A ground-state bootstrap for the interacting cluster chain

Each site n ∈ ℤ has a spin ½, with Pauli matrices Xₙ, Yₙ, Zₙ, and

H = Σₙ [−XₙZₙ₊₁Xₙ₊₂ − 0.5 Zₙ + 0.5 ZₙZₙ₊₁].

Without a trial state, bound ⟨XₙZₙ₊₁Xₙ₊₂⟩ and the energy per site, e, in every translation-invariant ground state.

Bounds are rounded outwards (lower ones down, upper ones up). Widths and percentages come from the printed bounds.

A ground state is stationary and no local operator A can lower its energy, so ⟨[H, A]⟩ = 0 and ⟨A†[H, A]⟩ ≥ 0. Here

[H, Xₙ] = 2i(−0.5Yₙ + 0.5Zₙ₋₁Yₙ + 0.5YₙZₙ₊₁ − Xₙ₋₁YₙXₙ₊₁),
[H, Yₙ] = 2i(0.5Xₙ − 0.5Zₙ₋₁Xₙ − 0.5XₙZₙ₊₁ − Xₙ₋₂Zₙ₋₁Zₙ + Xₙ₋₁XₙXₙ₊₁ − ZₙZₙ₊₁Xₙ₊₂),
[H, Zₙ] = 2i(Xₙ₋₂Zₙ₋₁Yₙ + YₙZₙ₊₁Xₙ₊₂).

A semidefinite program over locally translation-invariant density matrices on four spins gives only ⟨XₙZₙ₊₁Xₙ₊₂⟩ ≥ −1. Each line adds one equation, or the real part of one inequality, rescaled and with its strings translated to the origin. It was picked for its gain and brevity, from up to 12 violated ones tried at that step. Its value at the previous optimum and the program's new bound follow. Any last steps that gained almost nothing are left out.
- A = Z₁: ⟨X₁Z₂X₃⟩ ≥ 0 (was −1.00), and now ⟨XₙZₙ₊₁Xₙ₊₂⟩ ≥ −0.001.

Starting afresh from e ≤ 1.341:
- A = X₁X₂ + iX₁Y₂ − Y₁Y₂: ⟨7Z₁ − 5Z₁Z₂ − 2X₁X₃ − 2Z₁Z₃ + 6X₁Z₂X₃ + 2Z₁Z₂Z₃ − 2Z₁X₂Z₃X₄⟩ ≥ 2 (was −17.22), and now e ≤ 0.364.
- A = X₂ − 2iY₂ − 2iZ₁Y₂: ⟨3Z₁ + 10Z₁Z₂ − 24X₁X₃ + 4Z₁Z₃ − 50X₁Z₂X₃ + 8Z₁Z₂Z₃ − 16Z₁X₂Z₃X₄⟩ ≤ 0 (was 71.82), and now e ≤ 0.053.
- A = 2X₁X₂ + iX₁Y₂ + 2Y₁Y₂: ⟨Z₁ − 9Z₁Z₂ − 4X₁X₃ + 8Z₁Z₃ + 18X₁Z₂X₃ + 4Z₁X₂Z₃X₄⟩ ≥ 0 (was −14.16), and now e ≤ −0.018.
No short condition was found that clearly improves ⟨XₙZₙ₊₁Xₙ₊₂⟩ ≤ 1.

The state may be averaged over complex conjugation and over the Pauli strings that commute with H, which settles many equations. With the remaining ones that fit the window (for single strings A within it), and the inequalities of all A on k adjacent spins, the bounds are as follows. Widths are those of e, relative to the estimate |e| ≈ 1.07355 from the trial state below.

spins | k | equations | ⟨XₙZₙ₊₁Xₙ₊₂⟩ | e | width / |e| | time
3 | 1 | 0 | −0.001 to 1 | −1.162 to 0.054 | 113% | 0.04 s
4 | 2 | 0 | −0.001 to 1 | −1.162 to −0.183 | 91% | 0.05 s
5 | 3 | 6 | 0.599 to 0.972 | −1.087 to −0.875 | 20% | 0.3 s
6 | 4 | 24 | 0.858 to 0.960 | −1.087 to −1.028 | 5.5% | 5 s

A matrix-product state of bond dimension 32 has ⟨XₙZₙ₊₁Xₙ₊₂⟩ = 0.9392 and proves e ≤ −1.07355. On six spins:

conditions | ⟨XₙZₙ₊₁Xₙ₊₂⟩
equations only | −0.927 to 0.960
equations, k = 1 | −0.001 to 0.960
equations, k = 2 | −0.001 to 0.960
equations, k = 3 | 0.674 to 0.960
equations, k = 4 | 0.858 to 0.960
e ≤ −1.07355 only | 0.861 to 0.972
equations, k = 4, e ≤ −1.07355 | 0.902 to 0.945

On six spins positivity alone gives e ≥ −1.087, and commutators add nothing to these digits. Without a trial state, the best bounds are 0.858 ≤ ⟨XₙZₙ₊₁Xₙ₊₂⟩ ≤ 0.960 and −1.087 ≤ e ≤ −1.028. They come from the first table's row for six spins. The programs' certificates are not printed.